Sharing the kinetic energy among the terms of the potential −10/√r + r + r³

In the continuum in three dimensions, H = −∇² + V(r) (ħ = 1, mass ½), with V(r) = −10/√r + r + r³. Bound the lowest level E for ℓ = 0, ℓ = 2 and ℓ = 4 by splitting H into three one-term problems. Errors, in brackets, are relative to the kinetic energy.

Bounds are rounded outwards (lower ones down, upper ones up), and the scaled levels ε are rounded down. Errors come from the printed numbers.

Give each term a share x of T = −∇². The lowest level of a sum is at least the sum of the lowest levels, which by scaling are 10^(4/3) ε/x^(1/3) for −10/√r, x^(1/3) ε for r and x^(3/5) ε for r³. Each ε is the level for coefficients of unit size. It depends on λ, where the centrifugal term is (λ² − ¼)/r². Validated node counts bound ε from below. The best shares make ⟨T⟩ equal in the pieces' own ground states. Next, λ²/r² can have its own shares y, so that a piece's kinetic part is proportional to x(−d²/dr² − 1/(4r²)) + yλ²/r², and its own λ is λ√(y/x). The best y make the pieces agree on ⟨1/r²⟩ too. Moments are uncertified, as is a piece's slack, which is its energy in the true state minus its lowest level. Errors are measured from the middle of the true level's interval.

For ℓ = 0, λ = 0.5, and the true level has −8.07224 < E < −8.07223, ⟨T⟩ ≈ 4.50 and ⟨1/r²⟩ ≈ 7.44. With ε = −0.438042, 2.3381 and 3.45056, equal shares give −13.611 + 1.621 + 1.785, or E ≥ −10.21 (48%), and ⟨T⟩ ≈ 13.6, 1.62 and 3.21. Shares 0.7759, 0.0741 and 0.15 give −10.270 + 0.982 + 1.105, or E ≥ −8.19 (2.6%), with ⟨T⟩ ≈ 4.41, 4.42 and 4.42, and ⟨1/r²⟩ ≈ 7.82, 6.38 and 5.57. With both kinds of share:
term | x | y | own λ | ε | level | ⟨1/r²⟩ | share of slack
−10/√r | 0.702 | 0.8611 | 0.55377 | −0.424647 | −10.2940 | 7.47 | 36%
r | 0.088 | 0.0537 | 0.39059 | 2.21342 | 0.9845 | 7.47 | 4%
r³ | 0.21 | 0.0852 | 0.31848 | 2.98226 | 1.1692 | 7.48 | 60%
This sums to E ≥ −8.141 (1.5%), so y removes 42% of the error. The radial function exp(−½(r/b)²) has ⟨H⟩ ≈ 1.5/b² − 10.2277/√b + 1.12838b + 2.25676b³. At b = 0.587 that is 4.353 − 13.349 + 0.662 + 0.456, so E ≤ −7.87 (4.5%). The radial function exp(−½(r/b)^1.5) has ⟨H⟩ ≈ 0.846324/b² − 9.027453/√b + 1.50458b + 6b³. At b = 0.434 that is 4.49321 − 13.70315 + 0.65299 + 0.49048, so E ≤ −8.0664 (0.13%).

For ℓ = 2, λ = 2.5, and the true level has 1.69729 < E < 1.69730, ⟨T⟩ ≈ 6.88 and ⟨1/r²⟩ ≈ 0.802. With ε = −0.221506, 4.24818 and 9.14901, equal shares give −6.883 + 2.946 + 4.733, or E ≥ 0.79 (13%), and ⟨T⟩ ≈ 6.88, 2.95 and 8.52. Shares 0.334, 0.0937 and 0.5723 give −6.878 + 1.930 + 6.546, or E ≥ 1.59 (1.6%), with ⟨T⟩ ≈ 6.86, 6.86 and 6.86, and ⟨1/r²⟩ ≈ 0.881, 0.814 and 0.762. With both kinds of share:
term | x | y | own λ | ε | level | ⟨1/r²⟩
−10/√r | 0.17 | 0.39 | 3.7866 | −0.175932 | −6.8422 | 0.805
r | 0.087 | 0.0958 | 2.6234 | 4.35112 | 1.9280 | 0.805
r³ | 0.743 | 0.5142 | 2.0798 | 7.88369 | 6.5966 | 0.805
This sums to E ≥ 1.682 (0.22%), so y removes 86% of the error. The radial function r² exp(−½(r/b)^1.9) has ⟨H⟩ ≈ 3.08436/b² − 7.44709/√b + 1.9207b + 8.77791b³. At b = 0.67 that is 6.87093 − 9.09807 + 1.28687 + 2.64007, so E ≤ 1.6998 (0.036%).

For ℓ = 4, λ = 4.5, and the true level has 9.46466 < E < 9.46467, ⟨T⟩ ≈ 10.6 and ⟨1/r²⟩ ≈ 0.426. With ε = −0.159171, 5.79442 and 15.5358, equal shares give −4.95 + 4.02 + 8.04, or E ≥ 7.1 (22%), and ⟨T⟩ ≈ 4.95, 4.02 and 14.5. Shares 0.189, 0.0783 and 0.7327 give −5.9755 + 2.4789 + 12.8911, or E ≥ 9.394 (0.67%), with ⟨T⟩ ≈ 10.5, 10.6 and 10.6, and ⟨1/r²⟩ ≈ 0.458, 0.437 and 0.418. With both kinds of share:
term | x | y | own λ | ε | level | ⟨1/r²⟩
−10/√r | 0.079 | 0.212 | 7.3717 | −0.118264 | −5.93805 | 0.426
r | 0.062 | 0.0821 | 5.1783 | 6.27255 | 2.48261 | 0.426
r³ | 0.859 | 0.7059 | 4.0793 | 14.148 | 12.91490 | 0.426
This sums to E ≥ 9.4594 (0.050%), so y removes 93% of the error. The radial function r⁴ exp(−½(r/b)²) has ⟨H⟩ ≈ 5.5/b² − 6.72712/√b + 2.29258b + 13.75548b³. At b = 0.722 that is 10.55087 − 7.91700 + 1.65524 + 5.17711, so E ≤ 9.4663 (0.015%).